An electron outside a charged metal sphere

The sphere has radius a = 3 and charge 1, and the electron has ℓ = 1. At height z, with the centrifugal term included, v = 0.25/z − 0.25/(z + 6) − 2.5/(z + 3)² + 1/(z + 3). In atomic units H = −½ d²/dz² + V on the continuum z > 0, with a hard wall at 0 and V = −v. Enclose E, the lowest level.

Bounds are rounded outwards (lower ones down, upper ones up). Gaps and percentages come from the printed numbers.

Near 0, v ≈ 0.25/z + 1/72, and far out v ≈ 1/(z + 3) − 1/(z + 3)² + 13.5/(z + 3)⁴.

The positive function ψ = z (z + 12)^(2.16) exp(−0.43z) has
  Hψ/ψ = V − 0.09245 + 0.25/z + 1.1088/(z + 12) − 1.2528/(z + 12)².
Interval arithmetic shows that this exceeds −0.0953 everywhere, so by Barta's theorem E does too.
Some values, each from the unrounded v:
z | z·v | V | Hψ/ψ
0.1 | 0.252 | −2.52 | −0.0308
0.5 | 0.272 | −0.543 | −0.0549
1 | 0.308 | −0.308 | −0.0726
2 | 0.388 | −0.194 | −0.0884
4 | 0.517 | −0.129 | −0.0949
5 | 0.566 | −0.113 | −0.0948
7 | 0.640 | −0.0915 | −0.0933
10 | 0.715 | −0.0715 | −0.0911
20 | 0.833 | −0.0416 | −0.0882

Temple's E ≥ ⟨H⟩ − variance/(ρ − ⟨H⟩) needs a floor ρ under all but one level. Counting nodes in a staircase below V gives ρ = −0.0441. The trial φ = z (1 + 0.1z)exp(−0.35z) has Hφ = z (−0.01625 − 0.006125z)exp(−0.35z) + (V + 0.25/z)φ, so ⟨H⟩ ≈ 0.03984 − 0.13150 = −0.09166, the first term being kinetic, with variance 2.81e-5. Subtracting 2.81e-5/0.0476 gives E ≥ −0.09226.

Lehmann's and Ritz's bounds from z (1 + (α − 0.25)z)exp(−αz), with a geometric sequence of α chosen afresh in each row. The moments (uncertified) are Ritz's, and the variance is that of the mixture with the highest Temple bound. Gaps are relative to the binding at the best upper bound.
functions | first α | ratio | ⟨z⟩ | ⟨v⟩ | variance | lower | upper | gap/binding | seconds, given the α
1 | 0.35 | – | 5.20 | 0.132 | 2.8e-5 | −0.09226 | −0.09166 | 0.0065 | 0.01
2 | 0.39 | 2 | 4.97 | 0.134 | 5.9e-7 | −0.091872 | −0.091861 | 1.2e-4 | 0.01
3 | 0.2 | 2 | 4.92 | 0.134 | 2.2e-7 | −0.0918713 | −0.0918677 | 3.9e-5 | 0.2
5 | 0.4 | 1.3 | 4.92 | 0.134 | 2.5e-8 | −0.09186876 | −0.09186864 | 1.3e-6 | 0.02
8 | 0.4 | 1.2 | 4.92 | 0.134 | 5.3e-10 | −0.0918687180 | −0.0918687166 | 1.5e-8 | 0.03

So −0.0918687180 ≤ E ≤ −0.0918687166. Half of the variance comes from z < 3.0 with one function, and from z < 16 with 8. Relative to the binding energy, the earlier lower bound falls short of the best upper one by 3.7% (Barta). The state is bound by about 2500 meV, 0.26 nm above the wall on average.

Some low levels:
level | lower | upper
1 | −0.091869 | −0.091868
2 | −0.043018 | −0.043017
3 | −0.025431 | −0.025429
4 | −0.016860 | −0.016859